A Delsarte–Yudin test of a cyclic code of length 23 and dimension 11 over GF(2) as a ground state of exp(−2r)/r on S²²

N = 2048 classical particles lie on the unit sphere in ℝ²³, and r is the chord between two. The energy E sums exp(−2r)/r over all 2096128 pairs, and E₀ is its minimum. The candidate is the sequences of length 23 over GF(2) that obey the linear recurrence with characteristic polynomial z¹¹ + z¹⁰ + z⁶ + z⁵ + z⁴ + z² + 1, with each symbol replaced by ±1 and the whole vector normalized.

Bounds are rounded outwards (lower ones down, upper ones up). Unlike other decimals, differences from a bound (also as percentages) use its printed value.

Words that differ in w places have the inner product 1 − (2/23)w. The code is linear, and listing it gives each word's partners as 506 at w = 8, 1288 at w = 12, 253 at w = 16.

Write exp(−2r)/r as f(t), with t = x·y = 1 − r²/2. The zonal polynomials of S²² are P₁ = t, P₂ = (23t² − 1)/22, P₃ = (25t³ − 3t)/22, P₄ = (225t⁴ − 50t² + 1)/176, P₅ = (261t⁵ − 90t³ + 5t)/176, P₆ = (8091t⁶ − 3915t⁴ + 405t² − 5)/4576, … Decimals are calculated from unrounded values, and then rounded.
t | partners n | f | P₂ | P₃ | P₄ | P₅
−9/23 | 253 | 0.02132394 | 29/253 | −1971/133837 | −0.0078450 | 0.0059173
−1/23 | 1288 | 0.03849935 | −1/23 | 71/12167 | 1441/279841 | −7681/6436343
7/23 | 506 | 0.08012301 | 13/253 | −1267/133837 | −0.0096643 | −0.0018972
So E/N = ½ Σ n f = 47.76218. The candidate's structure factors S_k = 1 + Σ n P_k are S₁ = 0, S₂ = 0, S₃ = 0, S₄ = 9216/12167, S₅ = 0, S₆ = 0.079499, so it's a 3-design. Any configuration's S_k are sums of squares, and for h = Σ c_k P_k,
2E/N = 2048c₀ − h(1) + Σ n (f − h) + Σ_(k≥1) c_k S_k.
A bound needs h ≤ f and c₁, c₂, … ≥ 0.

Interpolating f at its own −9/23, −9/23, −1/23, −1/23, 7/23, 7/23 gives Newton coefficients 0.02132394, 0.03322979, 0.04642989, 0.05140143, 0.07791433, 0.1113885, and h = 0.0468895 + 0.09608693 P₁ + 0.1259382 P₂ + 0.1345788 P₃ + 0.110194 P₄ + 0.07511255 P₅. It proves E₀/N ≥ 47.7204, and misses the candidate by (c₄S₄)/2 ≈ 0.042.

In an ideal 5-design, the 2047 partners would have Σt = −1, Σt² = 2025/23, Σt³ = −1, Σt⁴ = 5569/575, Σt⁵ = −1. Gauss quadrature puts them at the roots of 3975t³ + 575t² − 431t − 23, that is at −0.3865, −0.0511, 0.2929, with weights 252.97, 1246.24, 547.79. Let h touch f nearby. The divided differences of f at −5/13, −5/13, −1/15, −1/15, 3/10, 3/10 are
order 0: 0.0215477, 0.0215477, 0.03688207, 0.03688207, 0.07928804, 0.07928804
order 1: 0.03367823, 0.04822904, 0.06779132, 0.1156526, 0.1906556
order 2: 0.04576464, 0.06152651, 0.1305309, 0.2045534
order 3: 0.04957363, 0.1007929, 0.2018796
order 4: 0.07481465, 0.1476547
order 5: 0.1063956
Newton's products expand as
t + 5/13 = 5/13 + P₁
(t + 5/13)² = 744/3887 + (10/13) P₁ + (22/23) P₂
(t + 5/13)²(t + 1/15) = 898/19435 + (4046/12675) P₁ + (3586/4485) P₂ + (22/25) P₃
(t + 5/13)²(t + 1/15)² = 1648/97175 + (24992/190125) P₁ + (44352/97175) P₂ + (3872/4875) P₃ + (176/225) P₄
(t + 5/13)²(t + 1/15)²(t − 3/10) = 2744/4372875 + (4448/316875) P₁ + 0.07706173 P₂ + 0.2895164 P₃ + (4136/8775) P₄ + (176/261) P₅
So h = 0.04688667 + 0.09603415 P₁ + 0.1257571 P₂ + 0.1338501 P₃ + 0.1086701 P₄ + 0.07174572 P₅. The slack f − h = (t + 5/13)²(t + 1/15)²(t − 3/10)² f⁽⁶⁾(ξ)/720 is nonnegative, like every derivative of f. Hence E₀/N ≥ (2048c₀ − h(1))/2 ≈ (2048 × 0.04688667 − 0.582944)/2, and
47.7204 ≤ E₀/N ≤ 47.7622.

These bounds differ by 0.0418, which is 14% of the 0.303 saved over random positions. Of the slack, 0.1% comes from t = −9/23, 1.1% from t = −1/23, 0.1% from t = 7/23 and 98.7% from S₄.

Lower degrees give 42.7 (degree 1, contacts at −0.0005), 44.9 (degree 2, contacts at −1, 0.043), 47.38 (degree 3, contacts at −0.213, 0.202) and 47.57 (degree 4, contacts at −1, −0.172, 0.232).